Rabi-coupled bosons on the body-centred cubic lattice at filling 1/2

Each site of the infinite body-centred cubic lattice holds any number of bosons a and b, with n = n_a + n_b. A site has 8 neighbours.
H = −Σ_⟨ij⟩ K_ij + Σ u_i, with K_ij = a_i†a_j + b_i†b_j + h.c. and u = 15n_a(n_a − 1) + 15n_b(n_b − 1) − 3(a†b + b†a).
Bound e, the lowest energy per site at mean density ⟨n⟩ = 1/2.

Bounds and percentage ranges are rounded outwards (lower ends down, upper ends up). Gaps and other percentages come from the printed numbers.

Anderson's bound writes H as a sum of overlapping cluster Hamiltonians h, each at least its lowest level. A chemical potential handles the density: replacing u by v = u + 8n shifts e by 4. Each h conserves N = Σ n, so small N can be diagonalized (levels at or near the minimum are rounded down, to certified floors). For the tail of large N, h is bounded by a sum of one-site floors, since ±K_ij ≤ n_i + n_j, and minimizing over the composition, with a†b + b†a ≤ n, gives u ≥ (15/2)n² − 18n.
A bond has h = −K₁₂ + (1/8)(v₁ + v₂). On |b, b⟩, |a, b⟩, |a, a⟩, |b², 0⟩, |ab, 0⟩, |a², 0⟩ (symmetrized) it is [2, −(3/8)√2, 0, −2, 0, 0; −(3/8)√2, 2, −(3/8)√2, 0, −2, 0; 0, −(3/8)√2, 2, 0, 0, −2; −2, 0, 0, 23/4, −(3/8)√2, 0; 0, −2, 0, −(3/8)√2, 2, −(3/8)√2; 0, 0, −2, 0, −(3/8)√2, 23/4]. For N = 0…4 the lowest levels are 0, −0.3751, −0.343, 0.374, 1.749. For whole n the floor is 0.9375n² − 2.25n ≥ 2n − 4.75 on each end, so h ≥ 2N − 9.5, which is at least 0.5 from N = 5 on. So e ≥ −4 + 4 × (−0.3751) ≥ −5.501.

Trial states bound e from above. The best Gutzwiller product of one-site states that was found has probabilities P(0), P(1), … ≈ 0.558, 0.385, 0.055, 0.002, <0.001, … with |⟨a⟩| = 0.48 and |⟨b⟩| = 0.48. From its unrounded amplitudes, on-site energy −1.08162 and hopping −3.61437 give e ≤ −4.695. Products of clusters of 2 sites, holding 1/8 of the bonds, give −4.699. Those of 3 sites, holding 1/6 of the bonds, give −4.701.

In the table, a cluster's bonds first have equal weights within a class, each with its share of its ends. Then each u, n and bond gets its own weight. The chemical potential is optimized for every entry. Sectors up to the listed N are certified one by one, on symmetric states, which hold the lowest level by Perron–Frobenius. Gaps from the reweighted bounds to −4.701 are relative to T = 3.62, the size of the hopping energy in the cluster product.
clusters | sites | N ≤ | states in the largest sector | e ≥ (equal) | e ≥ (reweighted) | gap | seconds
bonds | 2 | 18 | 670 | −5.501 | −5.501 | 22% | 0.1
pairs of adjacent bonds | 3 | 8 | 671 | −5.147 | −5.145 | 12% | 0.1
4-rings | 4, 4 | 10 | 2718 | −5.106 | −5.106 | 11% | 0.4

For the 4-rings, leaving the weights of n, of u or of the bonds unoptimized gives −5.106, −5.106 or −5.106. With all weights free, also making equivalent sites agree on every P(n) up to n = 4 adds nothing visible. Thus −5.106 ≤ e ≤ −4.701, and the Gutzwiller bound is too high by 0.16% to 12% of T.

With the hopping scaled by s, using reweighted 4-rings:
s | e ≥ | Gutzwiller e ≤
1/4 | −2.308 | −2.139
1/2 | −3.211 | −2.941
3/4 | −4.149 | −3.803
5/4 | −6.073 | −5.608
3/2 | −7.048 | −6.535
2 | −9.010 | −8.419
As e is concave in s, the true hopping energy at s = 1 is at least (−9.01 + 4.701)/1 = −4.309 and at most (−4.701 + 2.308)/0.75 < −3.190.